A Delsarte–Yudin test of 18 mutually unbiased bases in dimension 17 as a ground state of 1/r⁴ on ℂP¹⁶

N = 306 pure states of a system with 17 levels act as classical particles. Unit vectors x and y have the distance r = √(1 − |⟨x,y⟩|²). The energy E sums 1/r⁴ over all 46665 pairs, and E₀ is its minimum. The candidate is all 18 mutually unbiased bases that are known to exist here.

Bounds are rounded outwards (lower ones down, upper ones up).

A vector is orthogonal to the 16 others of its basis, and has squared overlap 1/17 with the 289 in other bases.

With t = |⟨x,y⟩|², a pair has f(t) = 1/(1 − t)². The zonal polynomials of ℂP¹⁶ are P₁ = (17t − 1)/16, P₂ = (171t² − 36t + 1)/136, P₃ = (1330t³ − 570t² + 57t − 1)/816, … Decimals are calculated from unrounded values, and then rounded.
t | partners n | f | P₁ | P₂ | P₃
0 | 16 | 1 | −1/16 | 1/136 | −1/816
1/17 | 289 | 289/256 | 0 | −19/4913 | 200/250563
So E/N = ½ Σ n f = 87617/512. The candidate's structure factors S_k = 1 + Σ n P_k are S₁ = 0, S₂ = 0, S₃ = 350/289, so it's a 2-design. Any configuration's S_k are sums of squares, and for h = Σ c_k P_k,
2E/N = 306c₀ − h(1) + Σ n (f − h) + Σ_(k≥1) c_k S_k.
A bound needs h ≤ f and c₁, c₂, … ≥ 0.

Equality needs h to touch f at each of the candidate's values of t, tangentially except at 0. That takes degree 2, which the design's strength covers. The divided differences of f at 0, 1/17, 1/17 are
order 0: 1, 289/256, 289/256
order 1: 561/256, 4913/2048
order 2: 7225/2048
Newton's products expand as
t = 1/17 + (16/17) P₁
t(t − 1/17) = 8/2601 + (784/5491) P₁ + (136/171) P₂
So h = 1313/1152 + (6241/2432) P₁ + (122825/43776) P₂. The slack f − h = (289/2048)t(t − 1/17)²(33 − 25t)/(1 − t)² is nonnegative on [0, 1).

Hence E₀/N ≥ (306c₀ − h(1))/2 = (306 × 1313/1152 − 1667/256)/2. Both slack sums vanish exactly on the candidate, so it is a ground state, and 171.12695 ≤ E₀/N ≤ 171.12696. Newton's products have no negative coefficient on P₁, P₂, …, so the proof works for every f with nonnegative derivatives: the candidate is universally optimal in Cohn and Kumar's sense.

Lower degrees give 171.034 (degree 1, contacts at 0.056).